The two lowest P° levels of charges −1, −1, +3 with masses 4, 1, ∞, by a spectral homotopy

Particles 1, 2 and 3 have charges −1, −1, +3 and masses 4, 1, ∞, and move in continuous space. With ħ = 1,
H = p₁²/8 + p₂²/2 − 3/r₁ − 3/r₂ + 1/r₁₂,
where r₁ and r₂ are measured from particle 3.
The P° sector has L = 1 and odd parity. Its continuum starts at E∞ = −18, the 1s energy of the pair (1, 3). Enclose its lowest levels E₁ ≤ E₂, relative to the binding energies Bₖ = E∞ − Eₖ, taking the bound on E₃ from a homotopy.

Bounds and the final ranges are rounded outwards (lower ends down, upper ends up), but Ritz values along the path to the nearest. Gaps, shortfalls and margins come from the printed numbers, unless stated otherwise.

The start. Dropping 1/r₁₂ leaves the hydrogenic H(0), whose lowest P° levels are at least −19.1250 (1s2p), −18.5000 (1s3p), −18.2813 (1s4p), −18.1800 (1s5p), −18.1250 (1s6p), −18.0919 (1s7p), −18.0704 (1s8p), −18.0556 (1s9p), −18.0450 (1s10p) and −18.0372 (1s11p).

The homotopy. H(t) = H(0) + t × 1/r₁₂ increases with t, so a lower bound on a level holds for all later t. Each step picks a t at which level j is still under the known bound ρ on level j + 1, and bounds level j by Temple's inequality, Eⱼ ≥ ⟨H⟩ − σ²/(ρ − ⟨H⟩), for a function of 170 terms with variance σ². It starts from H(0)'s level 6, and rounds each bound down:
t | known | ⟨H(t)⟩ | σ² | new
0.42 | E₆ ≥ −18.0919 | −18.09246 | 4.55e-7 | E₅ ≥ −18.0933
0.83 | E₅ ≥ −18.0933 | −18.09419 | 1.08e-6 | E₄ ≥ −18.0955
1 | E₄ ≥ −18.0955 | −18.12503 | 1.88e-6 | E₃ ≥ −18.1251
So the index falls from 6 to 3, and that level's Ritz value at t = 1 is −18.1250.

The lowest Ritz values along the path, in the homotopy's space of 170 terms:
t | E₁ | E₂ | E₃ | E₄ | E₅
0 | −19.1250 | −18.5000 | −18.2813 | −18.1800 | −18.1250
0.25 | −18.9454 | −18.4202 | −18.2363 | −18.1513 | −18.1050
0.5 | −18.7814 | −18.3473 | −18.1953 | −18.1250 | −18.0868
0.75 | −18.6330 | −18.2813 | −18.1582 | −18.1013 | −18.0703
1 | −18.5002 | −18.2223 | −18.1250 | −18.0800 | −18.0556

Temple and Lehmann. Take the bound on E₃ as ρ = −18.1251. No level lies between E₂ and ρ, so (H − E₂)(H + 18.1251) ≥ 0. Any ψ with ⟨H⟩ < −18.1251 and variance σ² then gives E₂ ≥ ⟨H⟩ − σ²/(−18.1251 − ⟨H⟩). Temple's bound uses the second Rayleigh–Ritz function, and Lehmann's the function that maximizes the right-hand side, among
ψ = [w₂P(Ω) + w₁P(Ω − 2)] exp(−12r₁ − 0.87r₂) + [w₂P(Ω − 2) + w₁P(Ω − 3)] exp(−12r₁ − 3.2r₂) + [w₂P(Ω − 1) + w₁P(Ω − 2)] exp(−14r₁ − 14r₂),
where wⱼ = xⱼ + iyⱼ, and each P(n) is any polynomial of degree n in r₁, r₂, r₁₂ (absent for n < 0). For φ = w₂ exp(−12r₁ − 0.87r₂), with θᵢ the angle at particle i,
Hφ/φ ≈ −18.378 − 1.26/r₂ + 1/r₁₂,
[H, r₁₂]φ/φ ≈ −2.25/r₁₂ + 3 cos θ₁ + 0.87 cos θ₂ + w₁/(w₂r₁₂),
so a factor 1 + 0.8r₁₂ cancels φ's pole at r₁₂ = 0. The table gives the Ritz upper bound, that function's variance, the two lower bounds, and the gap from Lehmann to Ritz.
Ω | terms | Ritz | σ² | Temple | Lehmann | gap/B₂ | seconds
1 | 5 | −18.18 | 0.0384 | −18.88 | −18.51 | 1.5 | 0.01
2 | 17 | −18.219 | 0.0145 | −18.38 | −18.240 | 0.094 | 0.04
3 | 43 | −18.2221 | 0.00163 | −18.239 | −18.2244 | 0.010 | 0.1
4 | 89 | −18.222286 | 7.90e-5 | −18.22310 | −18.222378 | 4.1e-4 | 0.4
5 | 161 | −18.2222898 | 3.01e-6 | −18.222321 | −18.2222959 | 2.7e-5 | 0.8
At Ω = 2, by the unrounded values, Lehmann gives up about 9.1e-4 in ⟨H⟩ to cut σ² from 0.0145 to 0.00193. Interval arithmetic certifies −18.2222959 ≤ E₂ ≤ −18.2222898, and the upper bound gives the scale B₂ ≈ 0.2223.

A certificate of 9 terms:
ψ = (1 − 0.21r₂ − 0.013r₁r₂ + 0.013r₁r₁₂ − 0.014r₂³ − 0.000011r₁r₁₂²) w₂ exp(−12r₁ − 0.87r₂) + (−0.078 − 0.47r₂ + 0.38r₁₂) w₂ exp(−12r₁ − 3.2r₂)
has ⟨H⟩ ≈ −18.22201 and σ² ≈ 4.70e-4. Subtracting 4.70e-4/0.09691 gives E₂ ≥ −18.2269, which is 0.021 B₂ short of the upper bound. Refitting without each term in turn, with unrounded coefficients, multiplies the shortfall by 9.5, 2.8, 1.0, 1.0, 29, 1.0, 1.2, 1.5, 3.0.

Uncertified moments of three trial functions for E₂, where a cusp is the mean logarithmic slope of ψ at contact:
function | Ritz, Ω = 2 | Lehmann, Ω = 2 | Ritz, Ω = 5
⟨r₁⟩ | 0.1250 | 0.1250 | 0.1250
⟨r₂⟩ | 5.745 | 5.570 | 6.248
⟨r₁₂⟩ | 5.747 | 5.572 | 6.249
⟨1/r₁₂⟩ | 0.2389 | 0.2500 | 0.2222
cusp in r₁ (Kato's value: −12) | −12.00 | −12.00 | −12.00

Level 1. The lower bound on E₂, rounded down, now serves as ρ = −18.223, with
ψ = [w₂P(Ω) + w₁P(Ω − 2)] exp(−12r₁ − 1.7r₂) + [w₂P(Ω − 1) + w₁P(Ω − 2)] exp(−14r₁ − 14r₂). Its first term has Hφ/φ ≈ −19.445 + 0.4/r₂ + 1/r₁₂.
Ω | terms | Ritz | σ² | Temple | Lehmann | gap/B₁ | seconds
0 | 1 | −18.255 | 0.496 | −34 | −34 | 31 | 0.01
1 | 5 | −18.463 | 0.142 | −19.06 | −18.62 | 0.31 | 0.01
2 | 16 | −18.494 | 0.0587 | −18.72 | −18.513 | 0.038 | 0.03
3 | 38 | −18.4994 | 0.0135 | −18.549 | −18.5020 | 0.0052 | 0.09
4 | 75 | −18.50011 | 0.00270 | −18.5099 | −18.50045 | 6.8e-4 | 0.2
5 | 131 | −18.500199 | 3.17e-4 | −18.5014 | −18.500237 | 7.6e-5 | 0.8
At Ω = 2, by the unrounded values, Lehmann gives up about 0.0050 in ⟨H⟩ to cut σ² from 0.0587 to 0.00605. So −18.500237 ≤ E₁ ≤ −18.500199, and the upper bound gives the scale B₁ ≈ 0.5002.

A certificate of 8 terms:
ψ = (1 + r₂ − 0.53r₁r₂ + 0.54r₁r₁₂ + 0.34r₂²r₁₂ − 0.17r₂r₁₂² − 0.0026r₁r₁₂²) w₂ exp(−12r₁ − 1.7r₂) + (13r₂r₁₂) w₂ exp(−14r₁ − 14r₂)
has ⟨H⟩ ≈ −18.4985 and σ² ≈ 0.00329. Subtracting 0.00329/0.2755 gives E₁ ≥ −18.511, which is 0.022 B₁ short of the upper bound. Refitted without each term in turn, the shortfall grows by factors of 19, 13, 1.6, 1.6, 9.1, 7.3, 1.0, 1.3.

Where the slack in E₁ is. By quadrature, each range of the larger distance holds these shares of the Ritz function's probability and variance:
max(r₁, r₂) | probability at Ω = 4 | σ² at Ω = 2 | σ² at Ω = 4
below 0.04 | < 0.1% | 4.5% | 10.3%
0.04 to 0.3 | < 0.1% | 69.8% | 73.6%
0.3 to 3 | 71.6% | 22.7% | 14.0%
3 to 6 | 27.8% | 2.8% | 1.1%
above 6 | 0.6% | 0.2% | 1.0%

What the starting level buys:
start at t = 0 | steps in t | E₃ ≥ | margin over E₂'s upper bound, in B₂
E₃ ≥ −18.2813 | none | −18.2813 | too low
E₄ ≥ −18.18 | 0.59 | −18.1829 | 0.18
E₅ ≥ −18.125 | 0.49, 0.975 | −18.1299 | 0.42
E₆ ≥ −18.0919 | 0.42, 0.83, 1 | −18.1251 | 0.44
E₇ ≥ −18.0704 | 0.365, 0.72, 1, 1 | −18.1251 | 0.44
E₈ ≥ −18.0556 | 0.325, 0.635, 0.95, 1, 1 | −18.1251 | 0.44
E₉ ≥ −18.045 | 0.29, 0.565, 0.845, 1, 1, 1 | −18.1251 | 0.44
E₁₀ ≥ −18.0372 | 0.265, 0.515, 0.76, 1, 1, 1, 1 | −18.1251 | 0.44
For comparison, Bazley's method, which replaces 1/r₁₂ by the inverse of the matrix of r₁₂ on 11 hydrogenic states, gives E₃ ≥ −18.1291, a margin of 0.42 B₂.

What follows. Far out, particle 2 feels −2/r, so B = 2/ν² defines an effective quantum number ν. The last 2 columns show how far each lower bound falls short of the best upper one, divided by that level's scale.
k | Bₖ | ν | H(0) | Lehmann
1 | 0.500199 to 0.500237 | 1.99952 to 1.99961 | 1.2 | 7.6e-5
2 | 0.2222898 to 0.2222959 | 2.99950 to 2.99955 | 1.2 | 2.7e-5